Bounds on the magnetization curve of the spin-1 Heisenberg antiferromagnet on a modulated diamond lattice, J = (1, 3/4, 1/2)

Spins 1 sit on an infinite diamond lattice with a periodic pattern of couplings. Its 3D cell has six sites (A1, A2, B, C1, C2, D), and B(0,−1,0) is B shifted by (0,−1,0) cells. Each cell's twelve bonds form three symmetry classes:
class 1, J₁ = 1: A1–B, A1–B(0,−1,0), A2–B, A2–B(−1,0,0) (making sheets)
class 2, J₂ = 3/4: A1–C1, A1–C1(1,0,0), A2–C2, A2–C2(0,1,0) (making chains)
class 3, J₃ = 1/2: C1–D, C1–D(0,1,0), C2–D(0,0,−1), C2–D(−1,0,−1) (making sheets)
H = Σ J Sᵢ·Sⱼ − h Σ Sᶻᵢ counts each bond once, with ħ = 1. Bound the ground-state energy per site e at every h ≥ 0, and the field h* at which all spins become polarized.

Decimal bounds and ranges are rounded outwards (lower ends down, upper ends up). Gaps come from the rounded bounds.

Let c₁, c₂, c₃ be the mean of ⟨S·S⟩ over each class, and m that of ⟨Sᶻ⟩, which by site letter is m = (1/3)m(A) + (1/6)m(B) + (1/3)m(C) + (1/6)m(D). Then e = (2/3)c₁ + (1/2)c₂ + (1/3)c₃ − hm. A piece with total spin T has Tᶻ ≤ T, so any rising line under its levels, plotted against T, is an operator inequality in Tᶻ. Averaged over the piece's symmetry copies, it holds for these means in any state. S₁, S₂, … are a piece's spins as listed, and a sum of spins shares its letter with its quantum number.

The bond A1–B has levels −2, −1, 1 at T = 0, 1, 2, so c₁ ≥ max[−2, m(A) + m(B) − 2, 2m(A) + 2m(B) − 3].
The bond A1–C1 likewise gives c₂ ≥ max[−2, m(A) + m(C) − 2, 2m(A) + 2m(C) − 3].
The bond C1–D likewise gives c₃ ≥ max[−2, m(C) + m(D) − 2, 2m(C) + 2m(D) − 3].
(a) On the four-arm star {A1, B, C1, B(0,−1,0), C1(1,0,0)}, K = S₂+S₃+S₄+S₅ and T = S₁+K give S₁·K = (1/2)T(T+1) − (1/2)K(K+1) − 1. Its lowest level for each T is −2, −3, −4, −5, −1, 4 at T = 0, 1, 2, 3, 4, 5, and Tᶻ averages to m(A) + 2m(B) + 2m(C). So
  2c₁ + 2c₂ ≥ max[−5, 4m(A) + 8m(B) + 8m(C) − 17, 5m(A) + 10m(B) + 10m(C) − 21].
(b) The four-arm star {B, A1, A2, A1(0,1,0), A2(1,0,0)} has the levels of (a), and Tᶻ averages to 4m(A) + m(B). So
  4c₁ ≥ max[−5, 16m(A) + 4m(B) − 17, 20m(A) + 5m(B) − 21].
(c) The four-arm star {D, C1, C1(0,−1,0), C2(0,0,1), C2(1,0,1)} has the levels of (a), and Tᶻ averages to 4m(C) + m(D). So
  4c₃ ≥ max[−5, 16m(C) + 4m(D) − 17, 20m(C) + 5m(D) − 21].
(d) On the two-arm star {A1, C1, C1(1,0,0)}, K = S₂+S₃ and T = S₁+K give S₁·K = (1/2)T(T+1) − (1/2)K(K+1) − 1. Its lowest level for each T is −2, −3, −1, 2 at T = 0, 1, 2, 3, and Tᶻ averages to m(A) + 2m(C). So
  2c₂ ≥ max[−3, 2m(A) + 4m(C) − 5, 3m(A) + 6m(C) − 7].

Minimizing e under these, with c₁ ≤ 1, c₂ ≤ 1, c₃ ≤ 1, |m(A)| ≤ 1, |m(B)| ≤ 1, |m(C)| ≤ 1 and |m(D)| ≤ 1, gives a broken line:
h | optimal c₁, c₂, c₃ | optimal m(A), m(B), m(C), m(D) | e ≥
0 to 2 | −5/4, −5/4, −5/4 | 3/4, 0, 0, 3/4 | −15/8 − (3/8)h
2 to 3 | −5/4, −5/4, −1 | 3/4, 0, 0, 1 | −43/24 − (5/12)h
3 to 4 | −5/4, −1, −1 | 3/4, 0, 1/4, 3/4 | −5/3 − (11/24)h
4 to 5 | −1, −1, 0 | 1/2, 1/2, 1/2, 1 | −7/6 − (7/12)h
5 to 11/2 | −1, −1/2, 1/2 | 1/2, 1/2, 3/4, 1 | −3/4 − (2/3)h
11/2 to 13/2 | −1, 1/4, 3/4 | 3/4, 1/4, 7/8, 1 | −7/24 − (3/4)h
13/2 to 57/8 | −1, 5/8, 1 | 3/4, 1/4, 1, 1 | −1/48 − (19/24)h
57/8 to 89/12 | −1/4, 13/16, 1 | 7/8, 1/2, 1, 1 | 55/96 − (7/8)h
above 89/12 | 1, 1, 1 | 1, 1, 1, 1 | 3/2 − h
As e is concave in h, and its slope is at least −1, only the corners need proof, each by a positive combination of the inequalities. For example:
  h = 0: e = (1/2)(c₁ + c₂) + (1/6)c₁ + (1/3)c₃ ≥ −5/4 − 5/24 − 5/12 = −15/8
  h = 5: e = (1/6)(−m(D)) + (1/2)(c₁ − m(A) − m(B)) + (1/6)(c₁ − 2m(A) − 2m(B)) + (1/3)(c₂ − 2m(A) − 2m(C)) + (1/3)(c₃ − 2m(C) − 2m(D)) + (1/6)(c₂ − m(A) − 2m(C)) ≥ −1/6 − 1 − 1/2 − 1 − 1 − 5/12 = −49/12
  h = 89/12: e = (11/36)(−m(C)) + (41/72)(−m(D)) + (29/54)(c₁ − 2m(A) − 2m(B)) + (1/3)(c₃ − 2m(C) − 2m(D)) + (7/216)(4c₁ − 20m(A) − 5m(B)) + (1/4)(2c₂ − 3m(A) − 6m(C)) ≥ −11/36 − 41/72 − 29/18 − 1 − 49/72 − 7/4 = −71/12

Trial states give upper bounds. In the cone state the spins have azimuth 0° at A1, 0° at A2, 180° at B, 180° at C1, 180° at C2, 0° at D in every cell, and one polar angle θ. So e ≤ −(3/2) sin²θ + (3/2) cos²θ − h cos θ, which is least at cos θ = (1/6)h, up to 1.
State 1 has A1, A2 and D down and the rest up: c₁ = −1, c₂ = −1, c₃ = −1 and m = 0, so e ≤ −3/2.
State 2 has all spins up: c₁ = 1, c₂ = 1, c₃ = 1 and m = 1, so e ≤ 3/2 − h.

The pieces are added one at a time below. Gaps are relative to 1.500, the size of the trial energy at h = 0. The last column is what the inequalities allow once e is at most the trial energy, before that is rounded.
h | e ≥ from bonds | with (a) | with (b) | with (c) | with (d) | e ≤ | gap | m over its saturated value
0 | −3.000 | −2.250 | −2.125 | −1.875 | −1.875 | −1.500 (state 1) | 25% | ≤ 0.50
2 | −3.000 | −2.667 | −2.625 | −2.625 | −2.625 | −1.833 (cone) | 53% | ≤ 0.74
4 | −3.500 | −3.500 | −3.500 | −3.500 | −3.500 | −2.833 (cone) | 44% | 0.23 to 0.91
6 | −4.834 | −4.834 | −4.834 | −4.834 | −4.792 | −4.500 (state 2) | 19% | 0.50 to 1.00

Above h = 89/12 the lower bound equals the polarized state's energy, so h* ≤ 89/12. The cone is lower than that state up to h = 6. Small tilts εu, with u = −5, −5, 7, 2, 2, −1 on A1, A2, B, C1, C2, D, do better. As Σ(uᵢ − uⱼ)² is 576, 196 and 36 by class, they change a cell's energy by ε²/2 times hΣSᵢuᵢ² − ΣJSᵢSⱼ(uᵢ − uⱼ)² = 108h − 741, which is negative for h < 247/36. So 6.861 ≤ h* ≤ 7.417.